Testing a local energy checked on a grid for an oscillator with a non-polynomial term on the line

(a) A particle on the line has H = −d²/dx² + V with V = 4x² − 16/√(1 + x²) (ħ²/2m = 1). E₀ is its lowest energy. The ground state has no node, so work among even states. Put y = 1/√(1 + x²) ∈ (0, 1], so that y′ = −xy³, x² = 1/y² − 1 and V = 4/y² − 4 − 16y. Let C be the least value of Hξ/ξ at y = 1/4, 1/2 and 1, where ξ > 0 has −ξ′/ξ = x(11y − 4). Prove or refute the claim E₀ ≥ C.
(b) A particle on the line has H = −d²/dx² + V with V = 4x² − 16/√(1 + x²) (ħ²/2m = 1). E₀ is its lowest energy among odd states. Writing ψ = xf(|x|) makes f a radial function in 3 dimensions, with ∇²f = f″ + 2f′/x and weight x². Below, x stands for |x|. Put y = 1/√(1 + x²) ∈ (0, 1], so that y′ = −xy³, x² = 1/y² − 1 and V = 4/y² − 4 − 16y. Let C be the least value of Hξ/ξ at y = 1/4, 1/2 and 1, where ξ > 0 stands for f and has −ξ′/ξ = x(7y − 2). Prove or refute the claim E₀ ≥ C.

Bounds are rounded outwards (lower ones down, upper ones up). Gaps and percentages come from the rounded numbers as printed.

(a) The local energy is 4/y² − 4 − 16y + (11y³ − 4) − (16/y² − 88/y + 105 + 88y − 121y²) = −12/y² + 88/y − 113 − 104y + 121y² + 11y³, with the values
  y = 1/4: −192 + 352 − 113 − 26 + 121/16 + 11/64 = 1839/64
  y = 1/2: −48 + 176 − 113 − 52 + 121/4 + 11/8 = −43/8
  y = 1: −12 + 88 − 113 − 104 + 121 + 11 = −9
so C = −9. But at y = 2/3 it is −27 + 132 − 113 − 208/3 + 484/9 + 88/27 = −548/27, which is lower, so Barta's inequality with ξ does not give C.

Take ψ = φ = y⁴, so that ψ′/φ = −4xy². Averaging over the normalized φ², ⟨yⁿ⁺²⟩/⟨yⁿ⟩ = (n + 7)/(n + 8) and ⟨y⟩ = 512/(175π) (a ratio of beta functions), so ⟨1/y²⟩ = 6/5, ⟨y⟩ = 512/(175π), ⟨y²⟩ = 7/8 and ⟨y⁴⟩ = 63/80. Then
  kinetic = ⟨16y² − 16y⁴⟩ = 14 − 63/5 = 7/5
  potential = ⟨4/y² − 4 − 16y⟩ = 24/5 − 4 − 8192/(175π) = 4/5 − 8192/(175π)
and E₀ ≤ 7/5 + 4/5 − 8192/(175π) < −12.70. That is less than C, so the claim is false.

A valid lower bound. For real W(x), integrating ‖ψ′ + Wψ‖² by parts gives H = A†A + U, with A = d/dx + W and U = V + W′ − W². As A†A ≥ 0, E₀ ≥ inf U, and a number lies under U if the difference can be written with no negative term. With W = axy, U = 4/y² − a² − 4 − 16y + a²y² + ay³, and inf U is largest near a = 3.09. For W = 3xy,
  W′ = 3y³ and W² = 9 − 9y²
  U = 4/y² − 13 − 16y + 9y² + 3y³
  y²(U + 327/25) = 4 + 2y²/25 − 16y³ + 9y⁴ + 3y⁵ = (y − 19/20)²(542/125 + 3689y/400 + 147y²/10 + 3y³) + (2169/25000 − 2717y/32000) ≥ 0
so E₀ ≥ −327/25 = −13.08.

So −13.08 ≤ E₀ ≤ −12.70, a gap of 12% of the zero-point energy (3.18). Numerically (uncertified) E₀ ≈ −12.818. On the same scale the lower bound misses it by 8.2%, and the upper by 3.7%. C = −9 lies above the numerical E₀ by 120% of that scale.

(b) The local energy is 4/y² − 4 − 16y + (−6 + 14y + 7y³) − (4/y² − 28/y + 45 + 28y − 49y²) = 28/y − 55 − 30y + 49y² + 7y³, with the values
  y = 1/4: 112 − 55 − 15/2 + 49/16 + 7/64 = 3371/64
  y = 1/2: 56 − 55 − 15 + 49/4 + 7/8 = −7/8
  y = 1: 28 − 55 − 30 + 49 + 7 = −1
so C = −1. But at y = 2/3 it is 42 − 55 − 20 + 196/9 + 56/27 = −247/27, which is lower, so Barta's inequality with ξ does not give C.

Take f = φ = y^(9/2), so that f′/φ = −9xy²/2. Averaging over the normalized φ², ⟨yⁿ⁺²⟩/⟨yⁿ⟩ = (n + 6)/(n + 9) and ⟨y⟩ = 525π/2048 (a ratio of beta functions), so ⟨1/y²⟩ = 7/4, ⟨y⟩ = 525π/2048, ⟨y²⟩ = 2/3 and ⟨y⁴⟩ = 16/33. Then
  kinetic = ⟨81y²/4 − 81y⁴/4⟩ = 27/2 − 108/11 = 81/22
  potential = ⟨4/y² − 4 − 16y⟩ = 7 − 4 − 525π/128 = 3 − 525π/128
and E₀ ≤ 81/22 + 3 − 525π/128 < −6.20. That is less than C, so the claim is false.

A valid lower bound. For real W(x), integrating ‖f′ + Wf‖² by parts gives H = A†A + U, with A = d/dx + W and U = V + div W − W², where div W = W′ + 2W/x. With W = axy, U = 4/y² − a² − 4 + (2a − 16)y + a²y² + ay³, and inf U is largest near a = 3.28. For W = 10xy/3,
  div W = 20y/3 + 10y³/3 and W² = 100/9 − 100y²/9
  U = 4/y² − 136/9 − 28y/3 + 100y²/9 + 10y³/3
  y²(U + 113/15) = 4 − 341y²/45 − 28y³/3 + 100y⁴/9 + 10y⁵/3 = (y − 4/5)²(9791/4725 + 668y/45 + 148y²/9 + 10y³/3) + (676/189)(y − 281/325)² ≥ 0
so E₀ ≥ −113/15 > −7.54.

So −7.54 ≤ E₀ ≤ −6.20, a gap of 15% of the height above the bottom of the well (9.10). Numerically (uncertified) E₀ ≈ −6.905. On the same scale the lower bound misses it by 7.0%, and the upper by 7.7%. C = −1 lies above the numerical E₀ by 65% of that scale.